Critical couplings of the finite-range well √r (1 − r²)² in two dimensions, from Birman–Schwinger traces

In the continuum in two dimensions, H = −∇² − g v(r) (ħ = 1, mass ½), with v(r) = √r (1 − r²)² for r < 1 and v = 0 beyond. Bound states with |m| = 1 appear at couplings g₁ < g₂ < …. Bound the first two from the sums Tₙ = Σⱼ gⱼ⁻ⁿ, then repeat for |m| = 2 and for |m| = 3.

Bounds are rounded outwards (lower ones down, upper ones up). Percentages come from the printed numbers.

At zero energy the radial function is r f, with f″ + 3f′/r = −g v f and f(0) = 1. It joins 1/r at r = 1 when the Jost function D(g) = f(1) + f′(1)/2 vanishes. In f = Σ(−g)ⁿfₙ, with f₀ = 1, the step from v fₙ to fₙ₊₁ turns r^p into r^(p+2)/((p + 2)(p + 4)). With D = Σ(−g)ⁿdₙ, so that dₙ₊₁ = ∫₀¹ r v fₙ dr/2:

v f₀ = √r − 2r^(5/2) + r^(9/2)
f₁ = 4r^(5/2)/45 − 8r^(9/2)/117 + 4r^(13/2)/221
d₁ = 1/5 − 2/9 + 1/13 = 32/585 ≈ 0.05470085
v f₁ = 4r³/45 − 16r⁵/65 + 808r⁷/3315 − 16r⁹/153 + 4r¹¹/221
f₂ = 4r⁵/1575 − 16r⁷/4095 + 808r⁹/328185 − 16r¹¹/21879 + 4r¹³/43095
d₂ = 2/225 − 8/455 + 404/29835 − 8/1683 + 2/2873 = 118016/149324175 ≈ 0.0007903342
d₃ ≈ 5.165318×10⁻⁶, d₄ ≈ 1.914981×10⁻⁸, d₅ ≈ 4.565859×10⁻¹¹, d₆ ≈ 7.583649×10⁻¹⁴

Decimals are shown rounded, and later steps use unrounded values. D is the determinant Π(1 − g/gⱼ) of a positive kernel, so T₁ = d₁, T₂ = d₁T₁ − 2d₂, and so on by Newton's identities:

T₂ = 1024/342225 − 236032/149324175 = 9728/6891885 ≈ 0.001411515
T₃ = 311296/4031752725 − 3776512/87354642375 + 2619686912/169056191464875 ≈ 0.00004947508
T₄ ≈ 2.7063293×10⁻⁶ − 1.1155687×10⁻⁶ + 2.825473×10⁻⁷ − 7.65992×10⁻⁸ ≈ 1.796709×10⁻⁶
T₅ ≈ 6.565136×10⁻⁸, T₆ ≈ 2.401752×10⁻⁹

Positivity means Tₙ^(−1/n) < g₁ < Tₙ₋₁/Tₙ. By Bonferroni's inequalities, the first zero of D cut off at order n is a lower bound for odd n and an upper one for even n. A validated node count gives 27.3265170 < g₁ < 27.3265171, and brackets give each printed bound's relative error, from the middle of that interval.

n | Tₙ^(−1/n) | Tₙ₋₁/Tₙ | zero at order n
1 | 18.2 (33%) | none | 18.2 (33%)
2 | 26.61 (2.6%) | 38.8 (42%) | none
3 | 27.239 (0.32%) | 28.6 (4.7%) | 26.89 (1.6%)
4 | 27.313 (0.049%) | 27.54 (0.78%) | 27.358 (0.12%)
5 | 27.3244 (0.0077%) | 27.368 (0.15%) | 27.3251 (0.0052%)
6 | 27.32616 (0.0013%) | 27.3348 (0.030%) | 27.326565 (0.00018%)

Four traces also define a 2×2 Ritz problem, (T₁ − gT₂)(T₃ − gT₄) = (T₂ − gT₃)², or g² − 322.1677g + 8085.762 = 0. Its roots G₁ ≈ 27.434 and G₂ ≈ 294.73 give g₁ ≤ 27.44, 1.9 times closer than T₃/T₄, and g₂ ≤ 295. Taking G₂⁻⁴ ≈ 1.33×10⁻¹⁰ out of T₄ raises that trace's bound from 27.31370 to g₁ ≥ 27.31420, which removes 3.9% of its error. Taking G₁⁻² ≈ 0.0013287 out of T₂ gives g₂ ≥ 109, which is 18% below the node count's g₂ ≈ 132.34.

For |m| = 2, the divisor is (p + 2)(p + 6) and D = f(1) + f′(1)/4:
v f₀ = √r − 2r^(5/2) + r^(9/2)
f₁ = 4r^(5/2)/65 − 8r^(9/2)/153 + 4r^(13/2)/273
d₁ = 1/10 − 1/9 + 1/26 = 16/585 ≈ 0.02735043
v f₁ = 4r³/65 − 1744r⁵/9945 + 968r⁷/5355 − 1136r⁹/13923 + 4r¹¹/273
f₂ = 4r⁵/2925 − 1744r⁷/765765 + 968r⁹/626535 − 1136r¹¹/2297295 + 4r¹³/60333
d₂ = 1/325 − 436/69615 + 242/48195 − 284/153153 + 1/3549 = 117632/447972525 ≈ 0.0002625875
d₃ ≈ 1.288703×10⁻⁶, d₄ ≈ 3.837905×10⁻⁹
T₂ = 256/342225 − 235264/447972525 = 512/2297295 ≈ 0.0002228708
T₃ = 8192/1343917575 − 1882112/262063927125 + 4177289216/1080489571536375 ≈ 2.779839×10⁻⁶
T₄ ≈ 7.602977×10⁻⁸ − 5.852310×10⁻⁸ + 3.524657×10⁻⁸ − 1.535162×10⁻⁸ ≈ 3.740162×10⁻⁸
Then g² − 663.2473g + 43336.34 = 0, so 71.91 ≤ g₁ ≤ 73.5 and, from T₂, 162 ≤ g₂ ≤ 590.

For |m| = 3, the divisor is (p + 2)(p + 8) and D = f(1) + f′(1)/6:
v f₀ = √r − 2r^(5/2) + r^(9/2)
f₁ = 4r^(5/2)/85 − 8r^(9/2)/189 + 4r^(13/2)/325
d₁ = 1/15 − 2/27 + 1/39 = 32/1755 ≈ 0.01823362
d₂ ≈ 0.0001305023, d₃ ≈ 5.101265×10⁻⁷, d₄ ≈ 1.263367×10⁻⁹
T₂ = 1024/3080025 − 7366144/28222269075 = 51712/723647925 ≈ 0.00007146016
T₃ ≈ 1.30297736×10⁻⁶ − 2.37952975×10⁻⁶ + 1.53037946×10⁻⁶ ≈ 4.538271×10⁻⁷
T₄ ≈ 8.2749098×10⁻⁹ − 9.3257183×10⁻⁹ + 9.3014516×10⁻⁹ − 5.0534682×10⁻⁹ ≈ 3.197175×10⁻⁹
Then g² − 1148.985g + 140743.1 = 0, so 132.9 ≤ g₁ ≤ 139.5 and, from T₃, 227 ≤ g₂ ≤ 1010.

In these two cases node counts give g₁ ≈ 72.155 and 134.23, and g₂ ≈ 213.93 and 312.28, so g₂/g₁ goes from 4.84 to 2.96 and 2.33. Bargmann's 1/T₁ now falls short of g₁ by 49% and 59%, and T₂^(−1/2) by 7.2% and 12%. These intervals don't order the second |m| = 1 level and the first |m| = 3 level, which the node count puts at g ≈ 132.34 and 134.23.